H in a magnetic field of 5 and in a tube of radius 1.5, odd in z: a short moment bootstrap, with its complete proof

An electron moves at distance r from a charge 1 fixed at the origin, and at distance ρ from the z axis. A magnetic field of strength 5 is parallel to z. In the symmetric gauge, and with spin left out, it adds 5²/8 times the squared distance from the axis. A hard wall confines it to ρ ≤ 1.5. E is the lowest level with angular momentum 0 about the z axis that is odd in z. In atomic units
  H = −∇²/2 + V, with V = 25ρ²/8 − 1/r.
A large variational calculation gives E ≈ 2.23004 (computed). The task is to bound E from below without a basis set, by a proof that can be checked by hand.

The configurations are 0 ≤ ρ ≤ r with ρ ≤ 1.5. The lowest state is unique and has no nodes beyond those that its symmetry forces, so it is χ times a function of r and ρ, where χ = z. As ∇²χ = 0, ∇²(χf) = χΔf, where Δf = ∇²f + 2∇χ·∇f/χ. Then
  |∇r|² = 1, |∇ρ|² = 1, ∇r·∇ρ = ρ/r, Δr = 4/r, Δρ = 1/ρ.

Let ψ be the lowest state, ⟨X⟩ the mean of X with weight |ψ|², and g = ∇ ln(ψ/χ). For any function f, ⟨f(H − E)⟩ = 0, which after integrating by parts reads
  ⟨f|g|²/2 + f(V − E) − Δf/4⟩ = 0.
For any vector field Y, integrating by parts gives
  ⟨Y·g + div Y/2⟩ = 0,
where div includes the weight |χ|², so that div(h∇v) = ∇h·∇v + hΔv. Here Y and ∇f must stay bounded near the charges, have no jumps, and grow at most like a power, so that no boundary term is left. The bootstrap keeps a few of these identities, forgets that they come from a wave function, and allows any probability distribution of the configuration and of g that satisfies them. The bound is the lowest energy of any allowed distribution. An identity that this distribution already satisfies can't improve it alone. One that it violates may not either, if other distributions tie with it. To prove a bound, add the identities with multipliers, so that f and Y become sums. Completing the square in g gives
  ⟨f(V − E) − Δf/4 + div Y/2 − |Y|²/(2f)⟩ ≤ 0, provided that f ≥ 0.
So if the function in these brackets is nowhere negative with E₀ in place of E, then (E − E₀)⟨f⟩ ≥ 0, and E ≥ E₀. “Proved” means that this was verified rigorously for all configurations by Bernstein subdivision. Proved bounds are rounded outwards. Limits are for ε → 0⁺, and a vanishing probability can still add to a mean that is large there. The distributions are rounded, so they meet even the kept identities only to within about 3% of their terms.

Each round scans a list of 10 simple identities for single additions, taking each f with its matching Y. It also looks for groups, by adding all the identities up to some degree and, if they gain, dropping the least useful in turn. It sets aside additions that gain too little, are numerically doubtful, or would bring more than 6 new identities or 9 in all. Of the rest it keeps the one with the largest estimate of ln(old gap/new gap)/(n + 1), even if another has a better bound. Here n is the number of identities added, and the gap is to the computed E. Any other additions shown are picked afterwards, and only if their bounds are worse and don't nearly tie. The tests on the distributions also come afterwards, and play no part in the choice.

Start with (1) and (2):
  (1) f = 1: ⟨|g|²⟩/2 + 25⟨ρ²⟩/8 − ⟨1/r⟩ − E = 0.
  (2) Y = ∇r: ⟨∇r·g⟩ + 2⟨1/r⟩ = 0.
With f = 1 and Y = 0.5∇r, E ≥ −0.2 is proved.

Round 1. Some of the candidate identities:
  (3) f = r²: ⟨r²|g|²⟩/2 − 5/2 − ⟨r⟩ + 25⟨r²ρ²⟩/8 − E⟨r²⟩ = 0.
  (4) Y = r²∇r: ⟨r²∇r·g⟩ + 3⟨r⟩ = 0.
  (5) Y = ρ∇ρ: ⟨ρ∇ρ·g⟩ + 1 = 0.
  (6) Y = ρ²∇r: ⟨ρ²∇r·g⟩ + 3⟨ρ²/r⟩ = 0.
  (7) f = r: ⟨r|g|²⟩/2 − ⟨1/r⟩ − 1 + 25⟨rρ²⟩/8 − E⟨r⟩ = 0.
  (8) Y = r∇r: ⟨r∇r·g⟩ + 5/2 = 0.
Adding identities to those kept so far would give (computed):
  (3) and (4): no gain (meaning under about 1% of what is left to gain)
  (5): E ≥ 1.82
  (6): no gain
  (7) and (8): no gain
Keep (5). With f = 1 and Y = 0.6∇r + 2ρ∇ρ, E ≥ 1.81 is proved.
The allowed distribution with the lowest energy is about this one (computed), which no wave function has:
  probability 0.6 at r = 0.77, ρ = 0.77 (perpendicular to the axis), with g = −0.6∇r − 1.54∇ρ
  probability 0.4 at r = 1/ε, ρ = 0 (far away, along the axis), with g = −0.6∇r

Round 2. Some of the candidate identities, tested on this distribution with E = 1.81:
  (9) f = ρ²: ⟨ρ²|g|²⟩/2 − 1 − ⟨ρ²/r⟩ + 25⟨ρ⁴⟩/8 − E⟨ρ²⟩ = 0.
    Here the left side is 0.81 − 1.00 − 0.46 + 0.66 − 0.64 ≈ −0.63.
  (3) as above.
    Here the left side tends to −∞.
  (4) as above.
    Here the left side tends to −∞.
  (6) as above.
    Here the left side is −0.76 + 1.39 ≈ 0.63.
  (7) as above.
    Here the left side tends to −∞.
  (8) as above.
    Here the left side tends to −∞.
Adding identities to those kept so far would give (computed):
  (3) and (4): no gain
  (6) and (9): E ≥ 2.03
  (7) and (8): no gain
Keep (6) and (9). Leaving one of them out would give, for example (computed):
  (9) alone: E ≥ 1.85
  (6) alone: E ≥ 1.92
With none left out, the optimum is near f = 1 + 0.157ρ² and Y = (0.5 + 0.613ρ²)∇r + 2.33ρ∇ρ.
The search goes on, and adds identities in one more round. A short proof is then sought for each round in turn, from the last back, and this is the latest round that gives one. The best bound proved along the way, by Bernstein subdivision, is E ≥ 2.123, with f = 1 + 1.2r + 0.05ρ² and Y = (1.11 + 1.03r + 0.2ρ²)∇r + (1.37ρ + 3rρ)∇ρ.

For a short proof, settle for E₀ = 2. Try larger and larger scales for the multipliers, rounding them to whole numbers one at a time and optimizing the rest again. The shortest proof found has f = 6 + ρ² and Y = (3 + 4ρ²)∇r + 14ρ∇ρ. Then
  Δf = 4
  div Y = 12/r + 28 + 24ρ²/r
  |Y|² = (3 + 4ρ²)² + 28ρ²(3 + 4ρ²)/r + 196ρ²
  U = f(V − E₀) − Δf/4 + div Y/2 = 1 + 11ρ²/r + 16.75ρ² + 3.125ρ⁴
No term of f is negative, so it remains to show that 2fU ≥ |Y|². Multiply by D = 4r, which is positive:
  2DU = 8r + 88ρ² + 134rρ² + 25rρ⁴
  D|Y|² = 36r + 336ρ² + 880rρ² + 448ρ⁴ + 64rρ⁴
  N = D(2fU − |Y|²) = 12r + 192ρ² − 68rρ² − 360ρ⁴ + 220rρ⁴ + 25rρ⁶
Put r = 3v/2 + w and ρ = 3v/2, with 0 ≤ v ≤ 1 and w ≥ 0. Then
  N = 18v + 12w + 432v² − 229.5v³ − 153v²w − 1822.5v⁴ + 1670.625v⁵ + 1113.75v⁴w + 427.1484375v⁷ + 284.765625v⁶w
Rounding each coefficient down gives N ≥ Q, where
  Q = 18v + 12w + 432v² − 230v³ − 153v²w − 1830v⁴ + 1670v⁵ + 1110v⁴w + 427v⁷ + 284v⁶w
    = 4v(1 − 2v²)²(4 + 75v) + 10w(1 − 8v²)² + v²(1 − v)⁴(130 + 353v) + 2v + 2w + 2v² + v³ + 7v²w + 2v⁴ + 8v⁵ + 470v⁴w + 82v⁶ + 74v⁷ + 284v⁶w
In the final forms, every term is a product of squares and of factors that are nonnegative in the allowed ranges, so N ≥ 0 everywhere, and E ≥ 2.